A stack of three layers of electrons and holes

Fermions with the Coulomb interaction fill parallel planes, each with density 1/(πr_s²) and a neutralizing background in that plane, with no tunnelling. In Hartree units, we bound the ground-state energy per particle, ε, for d = 0.8, 2 and 4.

Layer | Height z | Charge | r_s | Flavours | Principal masses
1 | 0 | −1 | 2 | 4 | 1
2 | d | −1 | 2 | 6 | 2, 4
3 | 2d | 1 | 1.5 | 2 | 0.5, 1

Bounds on ε are rounded outwards (lower ones down, upper ones up). Gaps and the trial's gain come from the printed numbers.

A layer with ν flavours has kinetic energy at least t = 1/(ν m r_s²), and its Fermi sea has the exchange energy −8/(3π√ν r_s), with m the masses' geometric mean and exchange reduced by the ellipse. From above, each layer is independently a sea, a polarized sea or a crystal (a polarized determinant of Gaussians on a triangular lattice). Let x be its share of the particles.

Layer | Share x | t | Exchange | Best state | Kinetic | Potential
1 | 9/34 | 0.0625 | −0.212 | polarized | 0.2500 | −0.4244
2 | 9/34 | 0.0147 | −0.172 | crystal | 0.1181 | −0.4584
3 | 16/34 | 0.3143 | −0.397 | sea | 0.3143 | −0.3972
So Σxt = 0.1683 and ε ≤ −0.175.

From below (Onsager, Lieb–Narnhofer), smear each charge of layer i, and its background, over a ball of radius Rᵢ, and let zᵢⱼ be the layers' distances. By Newton's theorem that can only lower repulsion, and leaves attraction alone if Rᵢ + Rⱼ ≤ zᵢⱼ. The smeared energy is positive, once the self-energies 3x/(5R) are added. A sheet's potential is −2πn|z|, so unsmearing the backgrounds costs xᵢ⟨|zᵢⱼ + h − h′| − zᵢⱼ⟩/r_s,j² for each ordered pair of layers, h and h′ being heights in their balls. Within a layer that's 18xR/(35r_s²). For hollow shells 3/5 and 18/35 become 1/2 and 2/3.

d = 0.8 | 1 | 2 | 3
R | 1.15 | 0.35 | 0.45
R/r_s | 0.58 | 0.18 | 0.30
self-energy | 0.1381 | 0.4538 | 0.6275
own background | 0.0391 | 0.0119 | 0.0484
Opposite charges about touch for 1–3 (1.15 + 0.45 ≤ 1.6) and 2–3 (0.35 + 0.45 ≤ 0.8). The overlap 1–2 (1.15 + 0.35 > 0.8) costs 0.0031. So ε ≥ 0.1683 − 1.2194 − 0.0994 − 0.0031, which certifies −1.154.

d = 2 | 1 | 2 | 3
R | 2.05 | 0.94 | 1.06
R/r_s | 1.0 | 0.47 | 0.71
self-energy | 0.0775 | 0.1690 | 0.2664
own background | 0.0698 | 0.0320 | 0.1140
Opposite charges about touch for 2–3 (0.94 + 1.06 ≤ 2). The overlap 1–2 (2.05 + 0.94 > 2) costs 0.0010. So ε ≥ 0.1683 − 0.5129 − 0.2158 − 0.0010, which certifies −0.562.

d = 4 | 1 | 2 | 3
R | 2.16 | 2.16 | 1.62
R/r_s | 1.1 | 1.1 | 1.1
self-energy | 0.0735 | 0.0735 | 0.1743
own background | 0.0735 | 0.0735 | 0.1743
The overlap 1–2 costs less than 0.0001. So ε ≥ 0.1683 − 0.3213 − 0.3213 − 0.0001, which certifies −0.475.

ε ≥ | d = 0.8 | d = 2 | d = 4
equal shells | −1.173 (R = 0.4) | −0.560 (R = 1) | −0.507 (R = 1.48)
unequal shells | −0.987 | −0.538 | −0.500
unequal balls | −1.154 | −0.562 | −0.475
best gap/0.343, the trial's gain over Σxt | 237% | 106% | 87%